Casimir bounds for spins 2 on a centred cube

All 9 sites have spin s = 2. H = Σ J Sᵢ·Sⱼ over 20 bonds:
J = 2 on 1–2, 1–4, 1–6, 2–3, 2–7, 3–4, 3–8, 4–5, 5–6, 5–8, 6–7, 7–8
J = 1 on 1–9, 2–9, 3–9, 4–9, 5–9, 6–9, 7–9, 8–9
Bound E₀, the lowest of its 1,953,125 energies, by splitting H into solvable pieces.

Bounds are rounded outwards (lower ones down, upper ones up). Gaps, the slack and its shares come from the printed numbers.

If H is a sum of pieces, E₀ is at least the sum of their lowest eigenvalues. S(A) sums the spins on the sites A, so S(A)² = Σ s(s+1) + 2Σ Sᵢ·Sⱼ. Two such spins of sizes a and b, coupled to c (written a ⊗ b → c), have S(A)·S(B) = [c(c+1) − a(a+1) − b(b+1)]/2. Images are under the 48 symmetries generated by (1 2)(3 4)(5 8)(6 7), (1 2)(3 6)(4 7)(5 8) and (1 4 3 2)(5 8 7 6).

Minimizing each bond, E₀ ≥ −12×2×2×(2 + 1) − 8×2×(2 + 1) = −192. That would need S₉·S(1…8) = −8×6 = −48, below its minimum −34.

A star is a site with some of its neighbours. A linear program shares the couplings among stars:
  S₁·S(2,4,6,9) ≥ −2×(8 + 1) = −18 [8 images]
Pairs in several pieces get their full J: 2×1 = 2 on 1–2 (and pairs equivalent by symmetry). So E₀ ≥ −8×18 = −144. No weights do better: ⟨Sᵢ·Sⱼ⟩ = −14/3 on 1–2, 1–4, 1–6, 2–3, 2–7, 3–4, 3–8, 4–5, 5–6, 5–8, 6–7, 7–8; −4 on 1–9, 2–9, 3–9, 4–9, 5–9, 6–9, 7–9, 8–9 obeys all such inequalities at this energy. But it makes S(1,2,9)² = 18 + 2×(−14/3 − 2×4) = −22/3, below its minimum 0.

Adding triangles:
  (5/6) S₁·S(2,4,6) ≥ −(5/6)×2×(6 + 1) = −35/3 [8 images]
  (1/6) S(1,2,9)² ≥ 0 [12 images]
Pairs in several pieces get their full J: 2×5/6 + 1/3 = 2 on 1–2; 3×1/3 = 1 on 1–9 (and pairs equivalent by symmetry). Subtract the squares' s(s+1) terms, 6×6 = 36. So E₀ ≥ −8×35/3 − 36 = −388/3. Bicliques such as S(1,3)·S(2,4,9) gain nothing.

S(A)², S(B)² and S(A)·S(B) commute, so mixed pieces are solvable too, bonded or not:
  S₉·S(1…8) + (5/7) S(1…8)² is least at 2 ⊗ 2 → 0: (−6) + (5/7)×6 = −12/7
  −(5/7) S₁·S(3,5,7,8) + (1/7) S(3,5,7,8)² is least at 2 ⊗ 5 → 7: −(5/7)×10 + (1/7)×30 = −20/7 [8 images]
  −(4/7) S₁·S₃ ≥ −(4/7)×2×2 = −16/7; likewise S₁·S₅, S₁·S₇, S₂·S₄, S₂·S₆, S₂·S₈, S₃·S₅, S₃·S₇, S₄·S₆, S₄·S₈, S₅·S₇ and S₆·S₈
Pairs in several pieces get their full J: 10/7 + 2×2/7 = 2 on 1–2; 10/7 + 2×2/7 − 4/7 − 2×5/7 = 0 on 1–3; 10/7 − 2×5/7 = 0 on 1–8 (and pairs equivalent by symmetry). Subtract the squares' s(s+1) terms, (72/7)×6 = 432/7. So E₀ ≥ −12/7 − 8×20/7 − 12×16/7 − 432/7 = −796/7.

Any state's mean energy bounds E₀ from above. A collinear state with 2, 4, 6, 8 down frustrates 1–9, 3–9, 5–9, 7–9 and gives −12×8 − 4×4 + 4×4 = −96. In a coupled state Sᵢ acts as gᵢS(A) (projection theorem), with g = 1 at first. Joining A to B adds the energy K times the product S(A)·S(B), where K = Σ J gᵢgⱼ over the bonds between them:
  Align S(1,3,5,7) to 8: g = 1/4.
  Align S(2,4,6,8) to 8: g = 1/4.
  S(2,4,6,8) with S₉, 8 ⊗ 2 → 8: product (72 − 72 − 6)/2 = −3, K = 4×1×(1/4) = 1, energy −3; g scales by (72 − 3)/72 = 23/24 and 1/24.
  S(1,3,5,7) with S(2,4,6,8,9), 8 ⊗ 8 → 0: product (0 − 72 − 72)/2 = −72, K = 12×2×(23/96)×(1/4) + 4×1×(1/24)×(1/4) = 71/48, energy −106.5.
So E₀ ≤ −3 − 106.5 = −109.5, with S = 0.

method | certified E₀ | relative gap to −111.65
20 bonds | ≥ −192.00 | 72%
+ 335 stars | ≥ −144.00 | 29%
+ 12 triangles | ≥ −129.34 | 16%
+ 50 bicliques | ≥ −129.34 | 16%
21 pieces as above | ≥ −113.72 | 1.9%
SDP, ⟨O†O⟩ ≥ 0 for O linear in the spins (4 moments, <0.1 s) | ≥ −146.01 | 31%
SDP, O quadratic (38 moments, 0.1 s) | ≥ −111.99 | 0.30%
collinear | ≤ −96.00 | 14%
coupled | ≤ −109.50 | 1.9%
matrix-product state (80 multiplets kept, S = 1, 1 s) | ≤ −111.65 | 0

Uncertified ⟨Sᵢ·Sⱼ⟩, averaged over images, in the matrix-product state (coupled state in brackets): −4.53 (−4.31) on 1–2, −0.38 (−0.75) on 1–9. The last split's slack, −111.65 + 113.72 = 2.07, divides among its pieces by how far their means in that state (from unrounded correlations) exceed their minima:
piece | mean | minimum | share with images
−(5/7) S₁·S(3,5,7,8) + (1/7) S(3,5,7,8)² | −2.719 | −20/7 | 53%
−(4/7) S₁·S₃ | −2.219 | −16/7 | 39%
S₉·S(1…8) + (5/7) S(1…8)² | −1.57 | −12/7 | 7%
Rounding makes the shares total 99%.